Torsional levels of methyl vinyl ether

Let φ be the C–C–O–C dihedral angle of methyl vinyl ether (SMILES C=COC). In cm⁻¹, on 2π-periodic functions,

H = −(d/dφ)F(d/dφ) + V, F = 2.83 + 0.74 cos φ + 0.34 cos 2φ,
V = 1380 − 104 cos φ − 865 cos 2φ − 373 cos 3φ − 40 cos 4φ − 12 cos 5φ + 14 cos 6φ.

V was fitted to MP2/def2-TZVP energies along a relaxed scan (rms error 4 cm⁻¹), and F to the inverse reduced moment of inertia; the rounded numbers define H. Let E₀ < E₁ < … be the levels whose states are even in φ. Bound the ground level E₀ and the spacings above it, and find what they prove about the shape of methyl vinyl ether. All claims are about this model, not about experiment.

Bounds, including derived ones, the tabulated min U and any figure marked "at least", are rounded outwards (lower ones down, upper ones up). Percentages come from the printed numbers.

Between 0° and 180°, V peaks at 75° (2334.5) and 180° (978.0). The well at 0° has V = 0.00 and V″ = 7357.0, so its harmonic quantum is √(2·3.9100·7357.0) = 239.86 and its harmonic ground level 119.93. The well at 170° has V = 976.68 and V″ = 315.01, so its harmonic quantum is √(2·2.4201·315.01) = 39.05 and its harmonic ground level 996.21.

For any S(φ), Barta's inequality with exp S gives E₀ ≥ min U, where U = V − (FS′)′ − FS′². A cosine series S makes U a polynomial in cos φ, whose minimum is checked by Sturm's theorem.

S = 28.2 cos φ gives U ≈ 322.33 − 176.11 cos φ + 145.94 cos 2φ − 211.50 cos 3φ + 27.60 cos 4φ − 12.00 cos 5φ + 14.00 cos 6φ, with the minima 110.26 at 0° and 111.17 at 110°.

S = 28.55 cos φ + 0.38 cos 2φ gives a U with the minima 117.402 at 8° and 118.024 at 102°.

S = 23.987668 cos φ + 2.8614288 cos 2φ − 0.5931886 cos 3φ gives a U with the minima 117.670167 at 5°, 117.670171 at 17° and 933 at 152°.

cosines in S | best min U found | distance to the upper bound 117.670320, relative to the zero-point energy 118 | time
1 | 110.2 | 6.3% | 80 ms
2 | 117.40 | 0.23% | 100 ms
3 | 117.67016 | 0.00014% | 200 ms

Excited levels need another argument. Keep cos mφ for m ≤ M. Within the omitted waves H ≥ 2.28m², and only the first 6 of them couple back, so a finite matrix bounds every level from below. That floor passes E₂ only from m ≈ √(993.4/2.28) = 20.9. The upper ends are Ritz values, and the results after this table use M = 36. Rows that would repeat the one above are left out.

M | E₀ | E₂ | time
6 | [−188, 182] | [178, 1121] | 10 ms
12 | [94, 120] | [333, 994] | 10 ms
18 | [117.659, 117.675] | [668, 994] | 20 ms
24 | [117.670317, 117.670321] | [993.402915, 993.402916] | 30 ms
30 | [117.670319, 117.670320] | [993.402915, 993.402916] | 30 ms

In this table Barta's bound with 3 cosines is passed at M = 24. The lowest harmonic level, 119.93, is too high by at least 2.2.

With E₁ in [575.8464, 575.8465], the spacing E₁ − E₀ is 458.17 to 458.18. The same truncation works in the other sector, where the bounds are subtracted before rounding. Among sin mφ, the lowest level is 232.78 to 232.79 above E₀. E₀ is about 860.3 below the lowest peak, at 180°.

Which levels belong to the well at 170°? A Ritz vector's residual, over the certified distance to the neighbouring levels, bounds the error in any probability (Davis–Kahan), here by 6×10⁻⁸. The weights from 75° to 180°, with its symmetric images, are:

level | energy | weight
E₀ | [117.670319, 117.670320] | ≤ 0.001
E₁ | [575.8464, 575.8465] | ≤ 0.001
E₂ | [993.402915, 993.402916] | ≥ 0.999

So E₂ is the first of these levels to lie mostly in that range, and it is below the well's rim, 2334.5. That conformer of methyl vinyl ether is 875.73 to 875.74 cm⁻¹ above the ground level. Against the well at 0°, the minima alone would say 976.68, and the harmonic levels 876.28.

Gaps and ratios use the printed bounds unless stated. Intermediate decimals and uncertified values are each rounded from full precision, but the harmonic levels and the differences between wells use the printed ones.